The Neumann gap of a polyomino of 24 squares

· · A B · · ·
· · C D · · ·
E F G H · I J
K L M N O P Q
R S T U V · ·
· · W X · · ·

With ∂ψ/∂n = 0 on the boundary of these 24 unit squares, the continuum −∇² has λ₁ = 0. Bound λ₂. Does the Payne–Weinberger bound for convex regions survive?

Bounds are rounded outwards (lower ones down, upper ones up). Widths and ratios come from the printed bounds.

Let m be the mean of ψ on a square. Over adjacent pairs, Σ(m − m′)² ≤ ∫|∇ψ|², and the variance within the squares is at most ∫|∇ψ|²/π². Adding the variances between and within them gives 1/λ₂ ≤ 1/a + 1/π², where a is the gap of the squares' graph Laplacian.

Dropping BD, DH, EK, FL, HN, JQ, KR, LS, NU, OV and WX leaves a tree. Join every pair of squares by its path. By Cauchy–Schwarz, 24/a is at most the largest total length of the paths through one link.

link | smaller side | sizes | each side's summed distances to it | total length
GM | ABCDEFGH | 8, 16 | 12, 38 | 8×16 + 16×12 + 8×38 = 624
MN | IJNOPQ | 6, 18 | 13, 39 | 6×18 + 18×13 + 6×39 = 576
MT | RSTUVWX | 7, 17 | 9, 42 | 7×17 + 17×9 + 7×42 = 566
NO | IJOPQ | 5, 19 | 8, 57 | 5×19 + 19×8 + 5×57 = 532
OP | IJPQ | 4, 20 | 4, 76 | 4×20 + 20×4 + 4×76 = 464
CG | ABCD | 4, 20 | 4, 58 | 4×20 + 20×4 + 4×58 = 392
TU | UVX | 3, 21 | 2, 63 | 3×21 + 21×2 + 3×63 = 294
IP | IJ | 2, 22 | 1, 97 | 2×22 + 22×1 + 2×97 = 260
AC | AB | 2, 22 | 1, 79 | 2×22 + 22×1 + 2×79 = 224
ST | RS | 2, 22 | 1, 65 | 2×22 + 22×1 + 2×65 = 196
FG | EF | 2, 22 | 1, 63 | 2×22 + 22×1 + 2×63 = 192
LM | KL | 2, 22 | 1, 55 | 2×22 + 22×1 + 2×55 = 176
IJ | J | 1, 23 | 0, 119 | 23 + 119 = 142
AB | B | 1, 23 | 0, 101 | 23 + 101 = 124
PQ | Q | 1, 23 | 0, 99 | 23 + 99 = 122
RS | R | 1, 23 | 0, 87 | 23 + 87 = 110
EF | E | 1, 23 | 0, 85 | 23 + 85 = 108
UV | V | 1, 23 | 0, 85 | 23 + 85 = 108
UX | X | 1, 23 | 0, 85 | 23 + 85 = 108
CD | D | 1, 23 | 0, 81 | 23 + 81 = 104
KL | K | 1, 23 | 0, 77 | 23 + 77 = 100
TW | W | 1, 23 | 0, 67 | 23 + 67 = 90
GH | H | 1, 23 | 0, 65 | 23 + 65 = 88

So a ≥ 1/26 and λ₂ ≥ 0.0383. The full Laplacian has the diagonal (2, 2, 3, 3, 2, 3, 4, 3, 2, 2, 3, 4, 4, 4, 3, 3, 2, 2, 3, 4, 4, 2, 2, 2). With 0.124 taken off it, the pivots are 1.88, 1.34, 2.13, 1.22, 1.88, 2.34, 2.63, 1.15, 1.88, 1.34, 2.19, 2.56, 2.44, 1.83, 2.33, 1.70, −0.015, 1.48, 2.10, 4.12, 4.49, 0.708, 0.799, 0.257. Only Q's is negative, so a > 0.124 and λ₂ ≥ 0.122. From above, try a bilinear ψ with these corner values:

  ·   · −10 −10 −10   ·   ·   ·
  ·   ·  −9  −9  −9   ·   ·   ·
 −9  −8  −8  −7  −6  22  23  24
 −9  −8  −7  −4   1  16  22  24
 −8  −7  −5  −2   4  11  21  24
 −8  −7  −4  −1   3   6   ·   ·
  ·   ·  −2  −1   0   ·   ·   ·

Summed from A to X, ∫|∇ψ|² = (6 + 6 + 16 + 40 + 6 + 4 + 52 + 220 + 172 + 16 + 12 + 28 + 78 + 220 + 796 + 454 + 40 + 6 + 40 + 60 + 154 + 220 + 34 + 60)/6 = 1370/3, ∫ψ² = (3252 + 3252 + 2458 + 2182 + 2604 + 2164 + 1546 + 682 + 15580 + 19468 + 2310 + 1654 + 768 + 112 + 2686 + 11248 + 18652 + 2028 + 1210 + 354 + 112 + 1402 + 160 + 30)/36 = 47957/18 and ∫ψ = 0. Without its mean, ψ gives λ₂ ≤ 0.172. On triangles of diameter h, Crouzeix–Raviart elements with Liu's correction, and conforming linear ones, give these lower and upper bounds:

h | edges | lower | upper | width/upper | time
1 | 158 | 0.135 | 0.174 | 22% | 30 ms
1/2 | 604 | 0.145 | 0.162 | 10% | 30 ms
1/4 | 2360 | 0.1502 | 0.1563 | 3.9% | 70 ms
1/8 | 9328 | 0.1520 | 0.1544 | 1.6% | 0.5 s (also bounding λ₃ to λ₆)

The farthest corners are 7 apart across and 3 in height. For a convex region, Payne and Weinberger would give λ₂ ≥ π²/58 = 0.170. Here that is false: it is 1.10 times the upper bound 0.1544.